Testing second-order perturbation theory for a linear rotor in an axial field

(a) A linear rotor has H = L² + V with V = (1/2) cos θ + 3 cos³θ, in units of its rotational constant. E₀ is its lowest energy. Let C be the energy through second order in P = V. First order is too high and the second-order term is negative, which suggests E₀ ≥ C. Prove or refute this.
(b) As in (a), with V = cos θ + 3 cos³θ.

Bounds are rounded outwards (lower ones down, upper ones up), and in the proof C is rounded towards E₀. Gaps and percentages come from the rounded numbers as printed.

(a) The ground state has no node, so work among functions of θ alone. Here ∇²ψ = ψ″ + ψ′ cot θ, with weight sin θ. With c = cos θ ∈ [−1, 1], V = 3c³ + c/2.

Without P = 3c³ + c/2 the state is φ = 1, at energy 0. Averaging over the normalized measure, ⟨cⁿ⁺²⟩/⟨cⁿ⟩ = (n + 1)/(n + 3) and odd moments vanish, so ⟨c²⟩ = 1/3, ⟨c⁴⟩ = 1/5 and ⟨c⁶⟩ = 1/7. Then the first order is ⟨3c³ + c/2⟩ = 0. The correction gφ solves −∇²g = −3c³ − c/2, and matching powers gives g = −c³/4 − c. The second order is
  ⟨gP⟩ = ⟨−3c⁶/4 − 25c⁴/8 − c²/2⟩ = −3/28 − 5/8 − 1/6 = −151/168
so C = −151/168 < −0.898.

For real W(θ), integrating ‖ψ′ + Wψ‖² by parts gives H = A†A + U, with A = d/dθ + W and U = V + div W − W², where div W = W′ + W cot θ. As A†A ≥ 0, E₀ ≥ inf U, and a number lies under U if the difference can be written with no negative term. With W = (bc² + a) sin θ, U = b²c⁶ + (2ab − b²)c⁴ + (4b + 3)c³ + (a² − 2ab)c² + (2a − 2b + 1/2)c − a², and inf U is largest near a = −0.879 and b = −0.509. For W = (−9c²/16 − 7/8) sin θ,
  div W = −9c³/4 − 5c/8 and W² = −81c⁶/256 − 171c⁴/256 + 7c²/32 + 49/64
  U = 81c⁶/256 + 171c⁴/256 + 3c³/4 − 7c²/32 − c/8 − 49/64
  U + 43/50 = (c − 1/3)²[(c + 2/3)²[(81/256)(c − 1/3)² + 225/512] + (225/512)(c + 4/5)²] + (c + 1)(c/32 + 13/384) + 7/1200 ≥ 0
so E₀ ≥ −43/50 = −0.86. That exceeds C, so the claim is true here.

Upper bound. The mean energy of any trial state is at least E₀. Take ψ = 1 − c, so that ψ′ = sin θ. Averaging over the normalized measure, ⟨cⁿ⁺²⟩/⟨cⁿ⟩ = (n + 1)/(n + 3) and odd moments vanish, so ⟨c²⟩ = 1/3 and ⟨c⁴⟩ = 1/5. Then
  norm = ⟨c² − 2c + 1⟩ = 1/3 + 1 = 4/3
  kinetic = ⟨−c² + 1⟩ = −1/3 + 1 = 2/3
  potential = ⟨3c⁵ − 6c⁴ + 7c³/2 − c² + c/2⟩ = −6/5 − 1/3 = −23/15
and E₀ ≤ (2/3 − 23/15)/(4/3) = −13/20 = −0.65.

A more flexible state does better. Take ψ = 1 − c + c²/2, so that ψ′ = (1 − c) sin θ. With ⟨c⁶⟩ = 1/7 as well,
  norm = ⟨c⁴/4 − c³ + 2c² − 2c + 1⟩ = 1/20 + 2/3 + 1 = 103/60
  kinetic = ⟨−c⁴ + 2c³ − 2c + 1⟩ = −1/5 + 1 = 4/5
  potential = ⟨3c⁷/4 − 3c⁶ + 49c⁵/8 − 13c⁴/2 + 4c³ − c² + c/2⟩ = −3/7 − 13/10 − 1/3 = −433/210
and E₀ ≤ (4/5 − 433/210)/(103/60) = −530/721 < −0.735.

So −0.860 ≤ E₀ ≤ −0.735, a gap of 4.6% of the zero-point energy (2.73). Numerically (uncertified) E₀ ≈ −0.7719. On the same scale the lower bound misses it by 3.2%, and the upper bounds −0.650 and −0.735 by 4.5% and 1.4%. C ≈ −0.8988 lies below the numerical E₀ by 4.6% of that scale.

(b) With c = cos θ ∈ [−1, 1], V = 3c³ + c.

Without P = 3c³ + c the state is φ = 1, at energy 0. Averaging over the normalized measure, ⟨cⁿ⁺²⟩/⟨cⁿ⟩ = (n + 1)/(n + 3) and odd moments vanish, so ⟨c²⟩ = 1/3, ⟨c⁴⟩ = 1/5 and ⟨c⁶⟩ = 1/7. Then the first order is ⟨3c³ + c⟩ = 0. The correction gφ solves −∇²g = −3c³ − c, and matching powers gives g = −c³/4 − 5c/4. The second order is
  ⟨gP⟩ = ⟨−3c⁶/4 − 4c⁴ − 5c²/4⟩ = −3/28 − 4/5 − 5/12 = −139/105
so C = −139/105 < −1.323.

With W = (bc² + a) sin θ, U = b²c⁶ + (2ab − b²)c⁴ + (4b + 3)c³ + (a² − 2ab)c² + (2a − 2b + 1)c − a², and inf U is largest near a = −1.04 and b = −0.444. For W = (−9c²/20 − 41/40) sin θ,
  div W = −9c³/5 − 23c/20 and W² = −81c⁶/400 − 18c⁴/25 − 41c²/320 + 1681/1600
  U = 81c⁶/400 + 18c⁴/25 + 6c³/5 + 41c²/320 − 3c/20 − 1681/1600
  U + 9/8 = (c + 5/6)²[(81/400)c²(c − 5/6)² + (801/800)(c − 125/534)² + 5231/113920] + (1/64)(c + 29/120)² + 3203/921600 ≥ 0
so E₀ ≥ −9/8 = −1.125. That exceeds C, so the claim is true here.

Upper bound. Take ψ = 1 − c, so that ψ′ = sin θ. Averaging over the normalized measure, ⟨cⁿ⁺²⟩/⟨cⁿ⟩ = (n + 1)/(n + 3) and odd moments vanish, so ⟨c²⟩ = 1/3 and ⟨c⁴⟩ = 1/5. Then
  norm = ⟨c² − 2c + 1⟩ = 1/3 + 1 = 4/3
  kinetic = ⟨−c² + 1⟩ = −1/3 + 1 = 2/3
  potential = ⟨3c⁵ − 6c⁴ + 4c³ − 2c² + c⟩ = −6/5 − 2/3 = −28/15
and E₀ ≤ (2/3 − 28/15)/(4/3) = −9/10 = −0.9.

A more flexible state does better. Take ψ = 1 − 3c/2 + c², so that ψ′ = (3/2 − 2c) sin θ. With ⟨c⁶⟩ = 1/7 as well,
  norm = ⟨c⁴ − 3c³ + 17c²/4 − 3c + 1⟩ = 1/5 + 17/12 + 1 = 157/60
  kinetic = ⟨−4c⁴ + 6c³ + 7c²/4 − 6c + 9/4⟩ = −4/5 + 7/12 + 9/4 = 61/30
  potential = ⟨3c⁷ − 9c⁶ + 55c⁵/4 − 12c⁴ + 29c³/4 − 3c² + c⟩ = −9/7 − 12/5 − 1 = −164/35
and E₀ ≤ (61/30 − 164/35)/(157/60) = −1114/1099 < −1.013.

So −1.125 ≤ E₀ ≤ −1.013, a gap of 3.8% of the zero-point energy (2.94). Numerically (uncertified) E₀ ≈ −1.0615. On the same scale the lower bound misses it by 2.2%, and the upper bounds −0.900 and −1.013 by 5.5% and 1.6%. C ≈ −1.3238 lies below the numerical E₀ by 8.9% of that scale.